Second-order bounds on the dipole moment μ_z of thiazole

Thiazole, C₃H₃NS, is the planar ring S–CH–N–CH–CH, numbered 1 to 5 in that order. The ring atoms lie on a circle in the yz plane, with z pointing from its centre to S1 and numbers increasing from +z towards +y, and outside bonds are radial. It has S1–C2 = 1.73, C2–N3 = 1.31, N3–C4 = 1.35, C4–C5 = 1.39, C5–S1 = 1.71 and C–H = 1.09 Å. Ĥ is the Coulomb Hamiltonian of 6 π electrons (38 more are frozen) in 5 orbitals: π₁² π₂² π₃² of Hartree–Fock (RHF) in cc-pVDZ, and the 2 virtual π combinations closest to the STO-3G space. Its rounded integrals define a finite-basis problem, not the continuum one. Energies are in Eh, with totals counted from E(RHF) = −567.303 Eh. The Fock levels are π₁ −0.560 (26% on N3), π₂ −0.385 (50% on S1), π₃ −0.340 (31% each on C4 and C5), π₄ 0.197 (36% on C2) and π₅ 0.332 (40% on C4). Percentages are uncertified weights of orbitals on atoms and, below, of vectors in excitations i → a of the RHF determinant (only the largest are listed).

ψ is the lowest of 50 ¹A′ states (in Cs), and A is the dipole moment μ_z, Σqz over all charges q, about the centre of nuclear charge (in D). Operators are projected on these states. Enclose ⟨A⟩ in ψ with a width quadratic in the error of the trial states φ: Ritz vectors in the Hartree–Fock determinant's Krylov spaces. A sharp floor under the second level may be used. Bounds are rounded outwards. Widths are taken from the printed bounds; other table entries, intermediate steps and diagnostics use unrounded values.

As exceptions, shares of the width and ratios quoted in the text come from the printed numbers. The bound s on the sine of φ's angle to ψ is rounded up.

The one-electron matrix of A has the rounded eigenvalues −5.38, −0.01, 0.09, 5.74, 5.95, and the frozen electrons add −2.91. Filling the unrounded ones from either end with 3 pairs gives A₋ = −13.6 ≤ A ≤ A₊ = 20.7. The second ¹A′ level (32% π₂ → π₄), rounded down, is β = 0.247. A verified Cholesky factorization of Ĥ − β plus a rank-one term proves that only ψ lies below it (this step needs the whole matrix, and is not timed below). Let E and a be the means in φ, r = (Ĥ − E)φ, σ = ‖r‖ and f = (A − a)φ. By Temple and Eckart, the sine of φ's angle to ψ is at most s = σ/√(σ² + (β − E)²).

For x ⊥ φ, subtracting [Ĥ, |x⟩⟨φ| − |φ⟩⟨x|] from A leaves ⟨A⟩ unchanged since ψ is an eigenstate (the hypervirial theorem). In φ, the mean becomes a′ = a − 2⟨r, x⟩ and the spread ρ = ‖f − Kx‖, where K is Ĥ − E projected off φ. Splitting ψ along and across φ then puts ⟨A⟩ between a′ ∓ 2sρ + s²(A∓ − a′ ∓ 2σ‖x‖), and solving Kx ≈ f removes the term linear in s.

Krylov 6 has E = −0.0498 and σ = 0.002502, so s = 0.002502/√(0.002502² + 0.2968²) ≈ 0.00843. It has a = 0.66263, ‖f‖ = 4.952 and ⟨r, f⟩ = 0.00540. On f, K has mean 0.43925 and root mean square 0.45170, so the best multiple is x = (0.43925/0.45170²) f = 2.15 f, with ρ = 4.952×√(1 − (0.43925/0.45170)²) ≈ 1.15. With x minimizing ρ among m vectors f, Kf, …:
m | ms | ρ | ‖x‖ | a′ | 2sρ | lower | upper
0 | – | 4.95 | 0 | 0.66263 | 0.0835 | 0.57 | 0.75
1 | 1 | 1.15 | 10.7 | 0.63939 | 0.0195 | 0.618 | 0.661
2 | 3 | 0.466 | 11.7 | 0.63738 | 0.00786 | 0.628 | 0.647
4 | 4 | 0.0919 | 12.1 | 0.63625 | 0.00155 | 0.6336 | 0.6393
8 | 6 | 0.00355 | 12.1 | 0.63620 | 5.98×10⁻⁵ | 0.6351 | 0.6377
16 | 9 | 2.29×10⁻⁶ | 12.1 | 0.63620 | 3.87×10⁻⁸ | 0.6351 | 0.6377

At m = 8 the bounds are 0.63620 − 5.98×10⁻⁵ − 7.11×10⁻⁵×(14.24 + 0.061) and 0.63620 + 5.98×10⁻⁵ + 7.11×10⁻⁵×(20.06 + 0.061). The two terms in ρ are then 4.6% of the width, against 93% at m = 0. The last x is 54% π₂ → π₄, 17% π₃ → π₄ and 15% π₃ → π₅, and its largest contributions to a′ − a are −0.019 (π₂ → π₄), −0.0046 (π₃ → π₅) and −0.0021 (π₃ → π₄).

Diagonalization gives 0.636258, from which these errors are counted. Each row uses the first m within 15% of its best width, and the last column divides its width by 0.182, the distance from RHF's 0.818 to the uncertified true 0.636 (A₋ or A₊ marks a bound no better than that):
φ | dimension | σ | s | error of a | of the last a′ | width at m = 0 | m used | lower | upper | relative width
RHF | 1 | 0.199 | 0.627 | 0.18 | 0.016 | 30 | 2 | −9 | 13 | 120
Krylov 2 | 2 | 0.0690 | 0.230 | 0.18 | 0.0069 | 6.5 | 4 | −0.3 | 1.9 | 12
Krylov 4 | 4 | 0.0123 | 0.0415 | 0.10 | −0.00041 | 0.89 | 8 | 0.610 | 0.672 | 0.34
Krylov 6 | 6 | 0.00250 | 0.00843 | 0.026 | −5.8×10⁻⁵ | 0.18 | 8 | 0.6351 | 0.6377 | 0.014
Krylov 8 | 8 | 0.000335 | 0.00113 | 0.0012 | −9.3×10⁻⁸ | 0.023 | 16 | 0.636240 | 0.636284 | 0.00024

From Krylov 2 to Krylov 8, s falls 200-fold, the plain width 280-fold and the corrected one 50000-fold. The RHF value, 0.8183681, is first excluded by Krylov 4, and Krylov 8 proves that correlation in this space lowers ⟨A⟩ by 0.182084 to 0.182129 D. ⟨A⟩ is positive, as Krylov 4 is the first to prove. Of the uncertified shift, −0.182, changes of occupation (chiefly π₁ −0.031, π₂ −0.033, π₃ −0.067, π₄ +0.077 and π₅ +0.053) supply 0.149. The other −0.331 is off-diagonal, A_pq times the density matrix, with its largest terms from π₁–π₂ (2×3.90×(−0.0201) ≈ −0.16), π₂–π₄ (2×2.78×(−0.0225) ≈ −0.13) and π₂–π₃ (2×1.05×(−0.0206) ≈ −0.043).